Forces and potentials from energy bounds for ¹A₁g, ³E₁u and ¹E₁u in He₆¹⁰⁺ (regular hexagon, R = 1.25 bohr)

Two electrons move in the continuum around fixed nuclei: He(1), He(2), He(3), He(4), He(5) and He(6) go round a regular hexagon of side R, where R = 1.25. In atomic units Ĥ = h₁ + h₂ + 1/r₁₂, with h = −∇²/2 − 2/r_He(1) − 2/r_He(2) − 2/r_He(3) − 2/r_He(4) − 2/r_He(5) − 2/r_He(6). Energies omit the nuclear repulsion, 6·4/1.25 + 6·4/2.165 + 3·4/2.5 ≈ 35.085. The point group is D6h, with He(1) at (1.25, 0, 0) and the others placed by symmetry. In each of the sectors ¹A₁g (totally symmetric), ³E₁u (transforming like x) and ¹E₁u, the levels are E₀ ≤ E₁ ≤ …, with each multiplet counted once. What does an enclosure of E₀ prove about the exact state?

Bounds are rounded outwards (lower ones and ρ down, upper ones up), and the factor 2λ + 2c − s is rounded up. Relative widths come from the printed numbers.

Certified lower bounds on the levels of h include −8.855 (1a₁g), −8.101 (1e₁u), −6.918 (1e₂g) and −5.854 (2a₁g). Their sums bound the levels of Ĥ, as the repulsion is positive. Bazley's projection, 1/r₁₂ ≥ (Q r₁₂ Q)⁻¹ with Q spanned by the pairs of 14 orbitals, restores part of it:

sector | some low configurations without repulsion | Bazley's E₀ ≥ | Bazley's E₁ ≥
¹A₁g | (1a₁g)² −17.710, (1e₁u)² −16.202, 1a₁g 2a₁g −14.709 | −16.972 | −15.385
³E₁u | 1a₁g 1e₁u −16.956, 1e₁u 1e₂g −15.019, 1e₁u 2a₁g −13.955 | −16.414 | −14.406
¹E₁u | 1a₁g 1e₁u −16.956, 1e₁u 1e₂g −15.019, 1e₁u 2a₁g −13.955 | −16.072 | −14.297

A normalized ψ of K correlated Gaussians has λ = ⟨Ĥ⟩ and r = (Ĥ − λ)ψ. Even with half its kinetic energy, h is certified to stay above −12.6. So with T the electrons' kinetic energy and any s > 0, Ĥ + c ≥ (T + s)/2 for c = 25.2 + s/2. Given ρ ≤ E₁ and μ ≥ ⟨r|(Ĥ + c)⁻¹|r⟩, the weighted Temple inequality bounds λ − E₀ by ε = μ(ρ + c)/(ρ − λ). Where Bazley's bound on E₀ is closer, ε is the distance to that. The part χ of ψ orthogonal to the exact state lies above ρ and has ⟨χ|Ĥ − E₀|χ⟩ ≤ ε, so ‖χ‖² ≤ b = ε/(ρ − λ) and ⟨χ|T|χ⟩ ≤ τ = 2ε + (2λ + 2c − s)b. By hydrogen's inequality ⟨χ|1/r|χ⟩ ≤ ‖χ‖‖∇χ‖, its 1/r₁₂ is at most √(bτ), and its Σ1/r over both electrons twice that. For an operator A ≥ 0, √⟨A⟩ obeys the triangle inequality, so the exact mean lies between the two values (√⟨ψ|A|ψ⟩ ± √⟨χ|A|χ⟩)², once the larger is divided by 1 − b. Each step is rounded outwards, with μ covering the rounding of λ, and each ± has one more unit in its last digit for the rounding of the root before it. Each Σ1/r is averaged over equivalent centres.

¹A₁g has ρ = −15.385, s = 5 and c = 27.7. Some smaller bases give:

K | λ | μ | ε | b | τ | √(T in ψ) ± √τ | exact T
16 | −16.9416 | 0.00591 | 0.0304 | 0.0196 | 0.385 | 1.829 ± 0.622 | [1.4, 6.2]
32 | −16.94387 | 0.000775 | 0.00613 | 0.00394 | 0.0774 | 1.830 ± 0.280 | [2.4, 4.5]
64 | −16.944143 | 8.06×10⁻⁵ | 0.000637 | 0.000409 | 0.00804 | 1.8303 ± 0.0898 | [3.02, 3.69]

At K = 128 (96 s), λ = −16.9441694 and μ = 9.94×10⁻⁶. Rounding up, ε = 0.0000786, b = 0.0000786/1.5591694 = 5.05×10⁻⁵, τ = 2·0.0000786 + 16.52·5.05×10⁻⁵ = 0.000992 and √(bτ) = 0.000224.

A | mean in ψ | its root ± √(bound in χ) | exact mean | relative width
T | 3.34999 | 1.8303 ± 0.0316 | [3.23, 3.47] | 7.2%
1/r₁₂ | 0.68942 | 0.8303 ± 0.0151 | [0.664, 0.715] | 7.4%
Σ1/r_He(1) | 1.74863 | 1.3224 ± 0.0213 | [1.69, 1.81] | 6.9%

³E₁u has ρ = −14.406, s = 5 and c = 27.7. Some smaller bases give:

K | λ | μ | ε | b | τ | √(T in ψ) ± √τ | exact T
16 | −16.3986 | 0.00939 | 0.0154 | 0.00773 | 0.167 | 2.061 ± 0.410 | [2.7, 6.2]
32 | −16.4020 | 0.00172 | 0.0115 | 0.00577 | 0.125 | 2.063 ± 0.355 | [2.9, 5.9]
64 | −16.40268 | 0.000206 | 0.00138 | 0.000692 | 0.0150 | 2.063 ± 0.124 | [3.7, 4.8]

At K = 128 (94 s), λ = −16.402753 and μ = 2.44×10⁻⁵. Rounding up, ε = 0.000163, b = 0.000163/1.996753 = 8.17×10⁻⁵, τ = 2·0.000163 + 17.60·8.17×10⁻⁵ = 0.00177 and √(bτ) = 0.000381.

A | mean in ψ | its root ± √(bound in χ) | exact mean | relative width
T | 4.25775 | 2.0634 ± 0.0422 | [4.08, 4.44] | 8.5%
1/r₁₂ | 0.53830 | 0.7337 ± 0.0197 | [0.509, 0.568] | 11%
Σ1/r_He(1) | 1.76657 | 1.3291 ± 0.0278 | [1.69, 1.85] | 9.1%

¹E₁u has ρ = −14.297, s = 5 and c = 27.7. Some smaller bases give:

K | λ | μ | ε | b | τ | √(T in ψ) ± √τ | exact T
16 | −16.000 | 0.0153 | 0.072 | 0.0423 | 0.923 | 2.043 ± 0.962 | [1.1, 9.5]
32 | −16.0059 | 0.00246 | 0.0193 | 0.0113 | 0.247 | 2.045 ± 0.498 | [2.3, 6.6]
64 | −16.00689 | 0.000306 | 0.00240 | 0.00141 | 0.0308 | 2.046 ± 0.177 | [3.4, 5.0]

At K = 128 (95 s), λ = −16.007006 and μ = 3.91×10⁻⁵. Rounding up, ε = 0.000307, b = 0.000307/1.710006 = 0.000180, τ = 2·0.000307 + 18.39·0.000180 = 0.00393 and √(bτ) = 0.000842.

A | mean in ψ | its root ± √(bound in χ) | exact mean | relative width
T | 4.18583 | 2.0459 ± 0.0628 | [3.93, 4.45] | 12%
1/r₁₂ | 0.85254 | 0.9233 ± 0.0292 | [0.79, 0.91] | 14%
Σ1/r_He(1) | 1.75378 | 1.3243 ± 0.0412 | [1.64, 1.87] | 13%

The total energy E is E₀ ∈ [λ − ε, λ] plus the centres' own [35.0851, 35.0852]. The virial theorem gives the force on a uniform stretch, −R dE/dR = E + ⟨T⟩:

state | E | E + ⟨T⟩ | dE/dR | the frame tends to
¹A₁g | [18.1408, 18.1411] | [21.3708, 21.6111] | [−17.29, −17.09] | expand
³E₁u | [18.6821, 18.6825] | [22.7621, 23.1225] | [−18.50, −18.20] | expand
¹E₁u | [19.0777, 19.0782] | [23.0077, 23.5282] | [−18.83, −18.40] | expand

The exact means are ordered (with overlapping ones in braces) as follows.
T: ¹A₁g < {¹E₁u, ³E₁u}
1/r₁₂: ³E₁u < ¹A₁g < ¹E₁u
Σ1/r_He(1): {¹E₁u, ¹A₁g, ³E₁u}